Two spinless fermions in a triple well, in one dimension

Two spinless fermions (ħ = m = 1) move in the continuum on the whole line, in the potential v(x) = −3 exp(−(x + 2.5)²) − 2 exp(−(x + 0.5)²) − 2 exp(−(x − 2.5)²). They have the Rydberg-dressed repulsion w(r) = 1/[1 + r⁶]. E is the lowest level, and E′ the second level.

Bounds, including those on v and orbital energies, are rounded outwards (lower ones down, upper ones up). Gaps come from the printed numbers.

Cutting the line at ±11 with Neumann conditions can only lower E, and v ≥ −0.001 outside. With one or two particles out there, their repulsion dropped and the rest bounded as below, the energy is at least −2.153 − 0.001 = −2.154 or −2 × 0.001 = −0.002. So a lower bound for |x| < 11 holds on the whole line, up to −2.154.

Inside the cuts, orbitals 1 to 4 have energies of at least −2.153, −1.317, −1.176, −0.398. Dropping w gives E ≥ −2.153 − 1.317 = −3.470.

A preliminary trial state gives E ≤ −3.39. Bazley's inequality w ≥ P[P(w + c)⁻¹P]⁻¹P − c holds for any projection P and shift c > 0. If P keeps the orbital products with energy under the cutoff −3.39 + c, all others stay at or above −3.39, and a finite matrix gives the bound. For the orbitals (1,2) alone, ⟨w⟩ ≈ 0.252 − 0.127 ≈ 0.125 would become 1/13.17 − 0.05 ≈ 0.026 at c = 0.05. The cutoff −3.34 keeps one state and gives −3.444. The best trial state's main configurations in the first eight orbitals have these uncertified weights.
orbitals | energy | in that matrix's lowest state | in the best trial state
(1,2) | −2.153 − 1.317 = −3.470 | 1.0000 | 0.7500
(1,3) | −2.153 − 1.176 = −3.329 | left out | 0.2469
(1,4) | −2.153 − 0.398 = −2.551 | left out | 0.0010
(2,4) | −1.317 − 0.398 = −1.715 | left out | 0.0009
(3,4) | −1.176 − 0.398 = −1.574 | left out | 0.0002
all others | – | under 0.0005 | 0.0010

Rayleigh–Ritz with walls at ±11 gives upper bounds, and gaps are relative to w's effect, 0.0763.
c | cutoff | Neumann states | lower | upper | gap | time
0.05 | −3.34 | 1 | −3.444 | −3.344 | 131% | 20 ms
1 | −2.39 | 4 | −3.401 | −3.388 | 17% | 30 ms
2 | −1.39 | 13 | −3.3958 | −3.3915 | 5.6% | 30 ms
3 | −0.39 | 34 | −3.3946 | −3.3921 | 3.3% | 30 ms
5 | 1.61 | 107 | −3.39390 | −3.39314 | 1.0% | 50 ms
10 | 6.61 | 302 | −3.393696 | −3.393629 | 0.088% | 0.12 s
30 | 26.61 | 1074 | −3.3936762 | −3.3936688 | 0.0097% | 1.5 s
So −3.3936762 ≤ E ≤ −3.3936688. Removing one particle leaves one particle in [−2.15234, −2.15233], costing 1.2413288 to 1.2413462.

The same method encloses the other states.
state | bound without w (inside the cuts) | main orbitals and weight | lower | upper | minus E
second level | −3.329 | (1,3), 75% | −3.268671 | −3.268656 | [0.1249978, 0.1250202]
third level | −2.551 | (2,3), over 99% | −2.4781265 | −2.4781225 | [0.9155423, 0.9155537]

Other repulsions give:
w | E | E′ − E
0.1/[1 + r⁶] | [−3.45728, −3.45727] | [0.13291, 0.13293]
0.25/[1 + r⁶] | [−3.44125, −3.44124] | [0.12339, 0.12341]
0.5/[1 + r⁶] | [−3.41978, −3.41976] | [0.11546, 0.11549]
1.5/[1 + r⁶] | [−3.38112, −3.38109] | [0.15239, 0.15250]